A particle in a floor plan of 16 rectangles

· · · A B C · ·
· · · D E · · ·
· · F G H I J K
L M N O P · · ·

The columns are 1, 1, 2, 1, 4, 2, 1 and 1 wide, and the rows, from the top, 3, 1, 1 and 1 high. Bound the lowest eigenvalue λ of the continuum −∇² in the lettered region, with ψ = 0 on its walls. Then bound the probabilities of some well-occupied rectangles.

Bounds, including those on probabilities, are rounded outwards (lower ones down, upper ones up). Gaps and the probabilities' ranges come from the printed bounds.

Enlarging the region lowers λ, so the enclosing 13×6 box gives λ ≥ π²(1/169 + 1/36) ≥ 0.3325. Rounding it into a disc of the same area 46 also lowers it (Faber–Krahn), so λ ≥ 2.4048²π/46 ≥ 0.3949. Along a wall-to-wall chord of length ℓ, the kinetic energy is at least π²/ℓ² per unit probability. Summed over the axis-parallel chords through a point, 1/ℓ² is 1/121 + 1/36 = 157/4356 in G and H; 1/81 + 1/36 = 13/324 in O and P; 1/49 + 1/36 = 85/1764 in A and B; 1/36 + 1/25 = 61/900 in D and E; 1/49 + 1/9 = 58/441 in C; 1/121 + 1/4 = 125/484 in F; and no less in I, J, K, L, M and N. So λ ≥ 157π²/4356 ≥ 0.3557.

The inscribed 5×6 rectangle ABDEGHOP gives λ ≤ 61π²/900 ≤ 0.6690. A better trial state mixes the normalized ground states of two rectangles, each extended by zero: u₁ on ABDEGHOP (5×6, level 0.6690) and u₂ on ABC (7×3, level 1.299). Where they overlap, (∫uᵢuⱼ, ∫∇uᵢ·∇uⱼ) is (0.515, 0.246) for u₁u₂. These are rounded to the safe side, and ψ = 20u₁ + 3u₂ has ∫ψ² ≥ 470.8 and ∫|∇ψ|² ≤ 308.811, so λ ≤ 0.6560.

Hersch's method gives each shared edge its own number p, and adds p∫ψ² over that edge to the energy on one side and −p∫ψ² on the other, which changes nothing in total. Each rectangle then separates into intervals with these Robin coefficients at their ends (∞ at walls), and λ is at least the lowest rectangle's level. The table gives each interval's two coefficients and its ground state, with rounded constants and coordinates measured within the rectangle, and adds up the exact levels, each rounded down.

rectangle | x ends: ground state | y ends: ground state | level ≥
A | (∞, −0.86): sin(0.639x) | (−0.14, ∞): sin(0.415(3−y)) | 0.408 + 0.172 = 0.580
B | (0.86, 0.8): sin(0.510x + 0.54) | (0.08, ∞): sin(0.570(3−y)) | 0.259 + 0.324 = 0.583
C | (−0.8, ∞): sinh(0.713(2−x)) | (∞, ∞): sin(πy/3) | −0.508 + 1.096 = 0.588
D | (∞, −0.84): sin(0.682x) | (0, 0.14): cos(0.366y) | 0.464 + 0.133 = 0.597
E | (0.84, ∞): sin(0.625(4−x)) | (0.31, −0.08): cos(0.436y − 0.62) | 0.391 + 0.190 = 0.581
F | (∞, −1.68): sinh(1.68x) | (0.51, ∞): sin(1.84(1−y)) | −2.809 + 3.389 = 0.580
G | (1.68, −0.62): sin(0.117x + 0.069) | (0.73, 0): cos(0.763(1−y)) | 0.013 + 0.582 = 0.595
H | (0.62, 3.04): sin(0.557(4−x) + 0.18) | (0.92, −0.31): sin(0.519y + 0.51) | 0.310 + 0.269 = 0.579
I | (−3.04, 3.04): exp(−3.04x) | (∞, ∞): sin(πy) | −9.242 + 9.869 = 0.627
J | (−3.04, 3.06): sinh(3.04(1−x) + 2.9) | (∞, ∞): sin(πy) | −9.242 + 9.869 = 0.627
K | (−3.06, ∞): sinh(3.05(1−x)) | (∞, ∞): sin(πy) | −9.280 + 9.869 = 0.589
L | (∞, −3.06): sinh(3.05x) | (∞, ∞): sin(πy) | −9.280 + 9.869 = 0.589
M | (3.06, −3.04): sinh(3.04x + 2.9) | (∞, ∞): sin(πy) | −9.242 + 9.869 = 0.627
N | (3.04, −0.89): sinh(0.858x + 0.29) | (∞, −0.51): sin(1.15y) | −0.737 + 1.333 = 0.596
O | (0.89, −0.58): sinh(0.433x + 0.53) | (∞, −0.73): sin(0.876y) | −0.188 + 0.767 = 0.579
P | (0.58, ∞): sin(0.587(4−x)) | (∞, −0.92): sin(0.486y) | 0.345 + 0.236 = 0.581

Hence λ ≥ 0.579, set by H and O. Subdividing tightens this. Each row below uses the optimal p on its grid for the lower bound, and Rayleigh–Ritz with piecewise biquadratic functions for the upper one. Graded parts grow as 1:3:5:… from both ends.

parts per side | numbers p | functions | lower | upper | gap/upper | time
1 | 19 | 39 | 0.583 | 0.624 | 6.6% | 6 ms
2 equal | 102 | 205 | 0.594 | 0.617 | 3.7% | 20 ms
4 equal | 460 | 921 | 0.603 | 0.614 | 1.8% | 30 ms
8 equal | 1944 | 3889 | 0.6080 | 0.6131 | 0.83% | 0.1 s
8 graded | 1944 | 3889 | 0.6103 | 0.6126 | 0.38% | 0.1 s
16 graded | 7984 | 15969 | 0.61180 | 0.61247 | 0.11% | 0.9 s

The certificate's 0.579 closes 85% of the gap between Faber–Krahn's 0.3949 and the upper bound 0.61247.

Add a potential ±v where the ground state has probability P. As a trial state it gives λ(±v) ≤ λ ± vP, so with λ ≤ 0.61247, Hersch's lower bounds on λ(+v) and λ(−v) confine P.

place | v | λ(+v) ≥ | λ(−v) ≥ | proved range of P | best trial state
B | 0.05 | 0.63613 | 0.58552 | 47.3% to 53.9% | 50.6%
E | 0.1 | 0.63726 | 0.58421 | 24.7% to 28.3% | 26.5%
H | 0.1 | 0.62501 | 0.59641 | 12.5% to 16.1% | 14.3%